Band bottom of a hexagonal array of quantum dots with plane group p6

A particle in the infinite continuum has H = −∇²/(4π²) + V. The cell is spanned by two unit vectors 120° apart. With centres in fractional coordinates, V = −6 in discs of radius 0.09 centred at (0.15, 2/3), (1/3, 29/60), (29/60, 0.15), (31/60, 0.85), (2/3, 31/60) and (0.85, 1/3); and V = 0 elsewhere. Bound its least energy E₀.

Bounds are rounded outwards (lower ones down, upper ones up), and each term in a sum's upper bound is rounded up. Percentage widths come from the printed numbers.

The discs fill f = 6×π×0.09²/(√3/2) ≈ 0.176301 of the cell. So ⟨V⟩ ≈ −1.05781, its variance is σ² ≈ 5.228, and −6 ≤ E₀ ≤ −1.057. Wave vectors are listed in the reciprocal basis, so exp(2πi G·r) is periodic for integers G = (h, j), and |G|² = (4/3)[h² + hj + j²]. The ground state is periodic, and every wave but the constant has kinetic energy t = |G|² ≥ 4/3. Temple's bound fails, since 4/3 − 6 doesn't exceed ⟨V⟩. Capping all those t at 4/3 lowers H to 4/3 + V minus 4/3 times the projector on the constant. So E is a lower bound if 4/3 + V − E is positive, with harmonic mean at least 4/3. At E = −4.952 that mean is 1/(0.176301/(4/3 − 1.048) + 0.823699/(4/3 + 4.952)) ≈ 1.3352.

The Fourier coefficients are V(G) = V f F S, where F = 2J₁(x)/x at x = 2π|G| × radius, and S is the mean of exp(−2πi G·r) over the centres. Let w sum |V(G)|² over a set of equivalent G, so that by Parseval the w total σ². Off the constant, H ≥ t − 6, so by the Schur complement any E below −14/3 with Σ w/(t − 6 − E) ≤ ⟨V⟩ − E is a lower bound. Try E = −4.831, with F and w calculated from unrounded values:

G | count | t | x | F | S | w | w/(t − 1.169) ≤
(1, 0) | 6 | 4/3 | 0.65 | 0.948 | −0.302 | 0.55077 | 3.3516
(1, 1) | 6 | 4 | 1.13 | 0.848 | 0.048 | 0.01119 | 0.0040
(2, 0) | 6 | 16/3 | 1.31 | 0.801 | 0.056 | 0.01371 | 0.0033
(1, 2) | 6 | 28/3 | 1.73 | 0.671 | −0.365 | 0.40263 | 0.0494
(2, 1) | 6 | 28/3 | 1.73 | 0.671 | 0.770 | 1.7884 | 0.2191
(3, 0) | 6 | 12 | 1.96 | 0.591 | −0.301 | 0.2122 | 0.0196
(2, 2) | 6 | 16 | 2.26 | 0.483 | −0.481 | 0.36249 | 0.0245
(1, 3) | 6 | 52/3 | 2.35 | 0.450 | 0.570 | 0.44115 | 0.0273
(3, 1) | 6 | 52/3 | 2.35 | 0.450 | −0.353 | 0.1698 | 0.0106

The remaining 1.2757, or 24% of σ², has t ≥ 64/3 and adds at most 0.0633. The total, 3.7727, is under ⟨V⟩ − E ≥ 3.7731, so E₀ ≥ −4.831, which beats −4.952.

In real space, cut out a disc of radius 0.158 around each dot, with a free (Neumann) wall, which can only lower the energy. These don't overlap, and H ≥ 0 between them. At E = −2.414 the radial solution J₀(qr) has q ≈ 11.898, no node, and u′/u ≈ −7.501 at r = 0.09. The outer solution, with decay rate 9.762 and no slope at the wall, has the lower value −7.503 there. Joined, they make a positive u with Hu ≥ Eu, so E₀ ≥ −2.414, which is better than −4.831.

Now keep all waves below t = Λ, and write [g] for a function's matrix in them. Schur's bound subtracts ([V²] − [V]²)/(Λ − 6 − E) from [V]. Capping the kinetic energy at Λ replaces [V] by [1/(Λ + V − E)]⁻¹ − Λ + E, since a positive g is at least [1/g]⁻¹. Either way, E is a lower bound if t plus that matrix has no eigenvalue below E.

waves | Λ | Ritz (upper) | Schur | capped | width/(⟨V⟩ − E₀) | time
1 | 4/3 | −1.05 | −5.78 | −4.96 | 474% | 3 ms
7 | 4 | −1.32 | −4.30 | −3.51 | 265% | 3 ms
19 | 28/3 | −1.33 | −2.49 | −2.26 | 113% | 5 ms
73 | 28 | −1.858 | −1.954 | −1.941 | 10% | 11 ms
199 | 76 | −1.875 | −1.899 | −1.898 | 2.8% | 53 ms
595 | 676/3 | −1.8827 | −1.8869 | −1.8869 | 0.51% | 0.6 s

So −1.8869 ≤ E₀ ≤ −1.8827. The table's percentages take ⟨V⟩ − E₀ as 0.82489. From 73 waves on, the width falls about as Λ^−1.4. The Ritz state has kinetic energy 0.83, and 45% of its weight in the discs, which fill 18%.

Second-order perturbation theory has Σw/t ≈ 0.41308 + 0.00280 + 0.00257 + 0.04314 + 0.19161 + 0.01768 + 0.02266 + 0.02545 + 0.00980, plus at most 0.0598. Its energy, in [−1.847, −1.786], is provably too high.

At other strengths:

V scaled by | ⟨V⟩ | capped, one wave | E₀ from 199 waves
−1 | 1.058 | 0.197 | [0.5412, 0.5451]
0.25 | −0.264 | −0.683 | [−0.3141, −0.3130]
1 | −1.058 | −4.952 | [−1.898, −1.875]
4 | −4.231 | −22.913 | [−14.96, −14.66]